24 free fermions in a polyomino of 15 squares

· A · · ·
B C D · ·
E F G H I
J K L M ·
· N · O ·

A to O are unit squares. Spinless fermions fill the lowest 24 levels λₙ of the continuum −∇² in their union, which has hard walls. Bound each level and the total energy. Which level is sin πx sin πy?

Bounds are rounded outwards (lower ones down, upper ones up). Gaps and percentages come from the printed bounds.

With area 15, the Li–Yau bound on the sum is 2π×24²/15 ≥ 241.2. Cutting the region into rectangles, and freeing each side that isn't entirely wall, lowers every level. A rectangle's levels are π² times the sum of (half-waves/length)² along x and y:

piece | size | hard on | levels/π²
A | 1×1 | left, right, top | 1 + (1/2)² = 5/4; too high: 1 + (3/2)² = 13/4
BCDEFGJKL | 3×3 | left | (1/6)² + 0 = 1/36; (1/6)² + (1/3)² = 5/36; (1/2)² + 0 = 1/4; (1/2)² + (1/3)² = 13/36; (1/6)² + (2/3)² = 17/36; (1/2)² + (2/3)² = 25/36; (5/6)² + 0 = 25/36; (5/6)² + (1/3)² = 29/36; (1/6)² + 1 = 37/36; (5/6)² + (2/3)² = 41/36; (1/2)² + 1 = 5/4; (7/6)² + 0 = 49/36; (7/6)² + (1/3)² = 53/36; (5/6)² + 1 = 61/36; (1/6)² + (4/3)² = 65/36; (7/6)² + (2/3)² = 65/36; too high: (1/2)² + (4/3)² = 73/36
HI | 2×1 | right, top | (1/4)² + (1/2)² = 5/16; (3/4)² + (1/2)² = 13/16; (5/4)² + (1/2)² = 29/16; too high: (1/4)² + (3/2)² = 37/16
MO | 1×2 | right, bottom | (1/2)² + (1/4)² = 5/16; (1/2)² + (3/4)² = 13/16; (1/2)² + (5/4)² = 29/16; too high: (3/2)² + (1/4)² = 37/16
N | 1×1 | left, right, bottom | 1 + (1/2)² = 5/4; too high: 1 + (3/2)² = 13/4

Hard partitions raise every level:

piece | size | levels/π²
A, I, N | 1×1 | 1 + 1 = 2; too high: 1 + 2² = 5
BCDEFGJKL | 3×3 | (1/3)² + (1/3)² = 2/9; (1/3)² + (2/3)² = 5/9; (2/3)² + (1/3)² = 5/9; (2/3)² + (2/3)² = 8/9; (1/3)² + 1 = 10/9; 1 + (1/3)² = 10/9; (2/3)² + 1 = 13/9; 1 + (2/3)² = 13/9; (1/3)² + (4/3)² = 17/9; (4/3)² + (1/3)² = 17/9; 1 + 1 = 2; (2/3)² + (4/3)² = 20/9; (4/3)² + (2/3)² = 20/9; 1 + (4/3)² = 25/9; (4/3)² + 1 = 25/9; (1/3)² + (5/3)² = 26/9; (5/3)² + (1/3)² = 26/9; too high: (2/3)² + (5/3)² = 29/9
HMO | 1×3 | 1 + (1/3)² = 10/9; 1 + (2/3)² = 13/9; 1 + 1 = 2; 1 + (4/3)² = 25/9; too high: 1 + (5/3)² = 34/9

Crouzeix–Raviart levels μₙ on triangles of diameter at most h give 1/λₙ ≤ 1/μₙ + (0.1893h)² (Liu). This proves λ₂₇ ≥ 29.9, which lets the Lehmann–Goerisch method turn 26 piecewise polynomial Ritz functions into lower bounds. Level by level, there are four lower bounds and two upper ones:

n | ≥ cut | ≥ enclosing 5×5 box | ≥ Liu | ≥ Lehmann | ≤ Ritz | ≤ partitioned
1 | 0.27 | 0.78 | 1.79 | 1.80454 | 1.80456 | 2.20
2 | 1.37 | 1.97 | 3.84 | 3.86124 | 3.86126 | 5.49
3 | 2.46 | 1.97 | 4.75 | 4.78558 | 4.78560 | 5.49
4 | 3.08 | 3.15 | 6.32 | 6.35627 | 6.35629 | 8.78
5 | 3.08 | 3.94 | 8.29 | 8.36079 | 8.36082 | 10.97
6 | 3.56 | 3.94 | 8.71 | 8.78080 | 8.78083 | 10.97
7 | 4.66 | 5.13 | 10.09 | 10.17312 | 10.17315 | 10.97
8 | 6.85 | 5.13 | 10.45 | 10.52885 | 10.52887 | 14.26
9 | 6.85 | 6.71 | 11.81 | 11.92145 | 11.92149 | 14.26
10 | 7.95 | 6.71 | 13.35 | 13.45208 | 13.45212 | 14.26
11 | 8.01 | 7.10 | 13.72 | 13.81899 | 13.81902 | 18.65
12 | 8.01 | 7.89 | 14.57 | 14.67112 | 14.67115 | 18.65
13 | 10.14 | 7.89 | 15.06 | 15.16808 | 15.16810 | 19.74
14 | 11.24 | 9.86 | 16.50 | 16.61688 | 16.61691 | 19.74
15 | 12.33 | 9.86 | 17.47 | 17.61786 | 17.61789 | 19.74
16 | 12.33 | 10.26 | 18.76 | 18.92405 | 18.92408 | 19.74
17 | 12.33 | 10.26 | 19.60 | 19.73920 | 19.73921 | 19.74
18 | 13.43 | 11.44 | 19.99 | 20.21874 | 20.21885 | 21.94
19 | 14.53 | 11.44 | 21.12 | 21.32044 | 21.32050 | 21.94
20 | 16.72 | 12.63 | 22.92 | 23.18038 | 23.18053 | 27.42
21 | 17.82 | 13.42 | 23.20 | 23.49087 | 23.49109 | 27.42
22 | 17.82 | 13.42 | 24.47 | 24.74535 | 24.74561 | 27.42
23 | 17.88 | 14.60 | 25.01 | 25.32829 | 25.32861 | 28.52
24 | 17.88 | 14.60 | 25.71 | 25.98344 | 25.98401 | 28.52

Below, bracketing sums the cut and partitioned columns, and the finer Liu row and the last row sum theirs. The other rows are separate runs. Rows with a polynomial degree use Lehmann–Goerisch and Ritz, on meshes that are plain or graded towards the re-entrant corners. Liu's totals are compared with the last upper bound.

method | size | total ≥ | total ≤ | gap/upper | time
bracketing | 5 and 5 pieces | 230 | 417 | 45% | –
Liu, h = 0.35 | 676 edges | 320.0 | – | 11% | 0.2 s
Liu, h = 0.088 | 11344 edges | 357.5 | – | 0.93% | 3.2 s
degree 2 | 197 functions | no bound, as Ritz value 26 is 31.04 | 375.7 | – | 20 ms
degree 3 | 475 functions | 354.7 | 361.9 | 2.0% | 80 ms
degree 3, graded | 1189 functions | 359.6 | 361.2 | 0.44% | 0.2 s
degree 5, graded | 5451 functions | 360.8484 | 360.8506 | 0.00061% | 0.9 s

The function sin πx sin πy vanishes on every grid line, so 2π² = 19.739… is an exact level. Only the enclosure of λ₁₇ contains it, so it is that level, and simple. It has 15 nodal domains, where Courant's theorem allows 17.